Frustrating spins 1 and 3/2 on a ring of 7 with one edge capped

Sites 1, 2, 3, 7, 8 have spin s = 1; sites 4, 5, 6 have spin s = 3/2. H = Σ J Sᵢ·Sⱼ over 9 bonds:
J = 2 on 3–4, 5–6, 6–7
J = 1 on 1–2, 1–7, 1–8, 2–3
J = x on 2–8, 4–5
As x rises from 0, bound the first point x* at which the ground state's total spin changes.

Bounds are rounded outwards (lower ones down, upper ones up), and the intercepts and slopes of the states' lines are rounded up. Percentages come from the printed bounds.

Write H = A + xB. For x ≤ 0, Lieb–Mattis applies to the sublattices {1,3,6} and {2,4,5,7,8}, of spins 2×1 + 3/2 = 7/2 and 3×1 + 2×3/2 = 6, so S = 5/2. Let E be the lowest energy with S = 5/2, and F that of the other 9 sectors. Certified diagonalization (0.2 s) gives, at x = 0:
S | multiplets | energy ≥ | slope ⟨B⟩ ≤
1/2 | 270 | −18.897 | −1.621
3/2 | 451 | −19.452 | −0.615
5/2 | 499 | −19.898 | 2.166
7/2 | 430 | −17.433 | 2.222
9/2 | 301 | −14.160 | 2.357
11/2 | 172 | −10.157 | 2.599
The 4 sectors left out have energy ≥ −5.778.

Split B into solvable pieces:
  S₂·S₈ ≥ −1×(1 + 1) = −2
  S₄·S₅ ≥ −(3/2)×(3/2 + 1) = −3.75
So B ≥ −2 − 3.75 = −5.75. By Weyl, F ≥ −19.452 − 5.75x while E's state at x = 0 gives E ≤ −19.897 + 2.166x, so x* ≥ 0.445/7.916 ≥ 0.0562.

E and F are concave, so they lie above their chords and below their states' lines ⟨A⟩ + x⟨B⟩. The spin holds while one of E's lines is under F's chords, and has changed once one of F's lines is under E's chords. A coarse scan first finds the spin changed at x = 0.5, so start there.
x = 0.5: E ≥ −19.027 with line −19.623 + 1.195x, and F ≥ −20.075 (S = 1/2) with line −18.66 − 2.827x.
  −19.897 + 2.166x minus F's chord is −0.445 at 0 and 1.261 at 0.5, so x* ≥ 0.5×0.445/1.706 ≥ 0.130.
  S = 3/2's line from x = 0, −19.451 − 0.615x, minus E's chord is 0.447 at 0 and −0.7315 at 0.5, so x* ≤ 0.5×0.447/1.1785 ≤ 0.190.
x = 0.15: E ≥ −19.589 with line −19.881 + 1.951x, and F ≥ −19.557 (S = 3/2) with line −19.44 − 0.776x.
  [0, 0.15] is safe: at worst, at 0.15, −19.588 < −19.557.
  −19.881 + 1.951x minus F's chord is −0.03135 at 0.15 and 1.1695 at 0.5, so x* ≥ 0.15 + 0.35×0.03135/1.20085 ≥ 0.1591.
  −19.44 − 0.776x minus E's chord is 0.0326 at 0.15 and −0.801 at 0.5, so x* ≤ 0.15 + 0.35×0.0326/0.8336 ≤ 0.1637.
x = 0.165: E ≥ −19.5596 with line −19.8772 + 1.9257x, and F ≥ −19.5685 (S = 3/2) with line −19.4378 − 0.7917x.
  −19.8772 + 1.9257x minus F's chord is −0.031345 at 0.15 and 0.0090405 at 0.165, so x* ≥ 0.15 + 0.015×0.031345/0.0403855 ≥ 0.1616.
  −19.4378 − 0.7917x minus E's chord is 0.032445 at 0.15 and −0.0088305 at 0.165, so x* ≤ 0.15 + 0.015×0.032445/0.0412755 ≤ 0.1618.

So 0.1616 ≤ x* ≤ 0.1618. The width is 0.12% of the lower end, and Weyl's bound reached 35% of that end. To first order in x, S = 3/2 would cross at (−19.452 + 19.898)/(2.166 + 0.615) ≈ 0.160. Classical spins start to cant near 0.110. Further diagonalization finds a ground state with S = 3/2 at x = 0.163; S = 1/2 at x = 0.5, 1, 1.5, 2, 3, 5 and 10.